One electron on the bare nuclei of H₄SSi (SMILES [SiH3]S)

The 6 nuclei of H₄SSi are fixed by this idealized Z-matrix, in bohr and degrees:
Si1
S2 Si1 4.05
H3 Si1 2.8 S2 109
H4 Si1 2.8 S2 109 H3 120
H5 Si1 2.8 S2 109 H3 −120
H6 S2 2.55 Si1 96 H3 60
One nonrelativistic electron in ℝ³ has H = −½Δ − Σ Zᵢ/rᵢ in atomic units. We enclose the deepest levels of this ion, H₄SSi³³⁺.

Bounds are rounded outwards (lower ones down, upper ones up). Percentages come from the printed numbers.

Near a nucleus Z, the other 5 attract by Φ + U₁ + U₂ + …, where the multipole Uₗ has the angular mean square (Mₗrˡ)²/(2l+1), so M₁ is the field. Its 1s level should be near e = −Z²/2 − Φ. Distances are shown rounded, but all sums use them unrounded.
Si1: Φ = 16/4.05 + 3×1/2.8 + 1/5.01 ≈ 5.222, so e ≈ −103.222. The fields, 0.98 from S2, 0.13 from H3, 0.13 from H4, 0.13 from H5 and 1 more, combine to M₁ = 0.886; M₂ = 0.199 and M₃ = 0.086.
S2: Φ = 14/4.05 + 3×1/5.62 + 1/2.55 ≈ 4.382, so e ≈ −132.382. The fields, 0.85 from Si1, 0.15 from H6, 0.032 from H3, 0.032 from H4 and 1 more, combine to M₁ = 0.934; M₂ = 0.200 and M₃ = 0.061.

Cutting space into disjoint balls and their exterior, with Neumann conditions, lowers every level. For a nucleus alone in a ball of radius d, the slopes of hydrogen's regular s and p solutions at Zd give floors, in units of Z²: S (d = 1) has its first two levels above −0.501×256 and −0.126×256; Si (d = 1) has its first two levels above −0.501×196 and −0.127×196; H (d = 0.6) has no level under −2.557. In S2's ball the others attract by at most Σ Z/(distance − 1) ≈ 14/3.05 + 3×1/4.62 + 1/1.55, which rounds up to 5.9. The exterior's potential is harmonic, so it is lowest on some ball's surface. For each ball, here are that attraction, the floors under its first two levels, and the floor under the potential on its surface.
ball | others | first | second | surface
Si1 | 7.2 | −105.4 | −32.1 | −21.2
S2 | 5.9 | −134.2 | −38.2 | −21.9
H6 (the worst H) | 12.0 | −14.6 | – | −13.7
So at most 2 levels lie under ρ = −38.2, set by S2's second level, and the ground energy is at least −134.2, against −578 for the united atom.

With that count, Temple's lower bound lies about σ²/(−38.2 − e) under the energy of a trial function with variance σ². A plain 1s has σ² ≈ M₁²/Z² + 9M₂²/2Z⁴ + 45M₃²/Z⁶. The factor 1 + Σ Uₗ(1/(lZ²) + r/((l+1)Z)), over l ≤ L, cancels those multipoles and gains about 9M₁²/4Z⁴ + 15M₂²/2Z⁶ + 525M₃²/8Z⁸.
Si1: σ² ≈ 0.886²/196 + 0.199²/8537 + 0.086²/167323 ≈ 0.0040, and with every remainder bounded it is at most 0.0041, costing 0.0041/65.0 = 6.3×10⁻⁵. Polarizing gains 4.6×10⁻⁵ + 3.9×10⁻⁸ + 3.3×10⁻¹⁰, and leaves σ² ≤ 5.1×10⁻⁶, 6.3×10⁻⁸, 1.6×10⁻⁸ for L = 1, 2, 3.
S2: σ² ≈ 0.934²/256 + 0.200²/14564 + 0.061²/372827 ≈ 0.0034, and with every remainder bounded it is at most 0.0035, costing 0.0035/94.2 = 3.7×10⁻⁵. Polarizing gains 3.0×10⁻⁵ + 1.8×10⁻⁸ + 5.7×10⁻¹¹, and leaves σ² ≤ 3.0×10⁻⁶, 1.8×10⁻⁸, 6.6×10⁻⁹ for L = 1, 2, 3.

Lehmann's method treats the 2 functions together: if (H−λ)(H−ρ) is negative on the span of m of them, m levels lie between λ and ρ. Terms between sites are bounded by Cauchy–Schwarz. This and Ritz's upper bounds take 0.2 s of interval arithmetic. The table has each level's enclosure without polarization, its widths before rounding as L grows, and the best enclosure.
level | near | L=0 | widths at L=1, 2, 3 | best | width/Φ
1 | S2 | [−132.382437, −132.382400] | 3×10⁻⁸, 2×10⁻¹⁰, 7×10⁻¹¹ | [−132.382430323, −132.382430322] | 2×10⁻⁸%
2 | Si1 | [−103.221853, −103.221790] | 8×10⁻⁸, 9×10⁻¹⁰, 2×10⁻¹⁰ | [−103.221836177, −103.221836176] | 2×10⁻⁸%

To more digits Si1's e is in [−103.2217903, −103.2217902], so level 2 lies between 4.58×10⁻⁵ and 4.60×10⁻⁵ below it. The balls' −134.2 was 1.4% too low.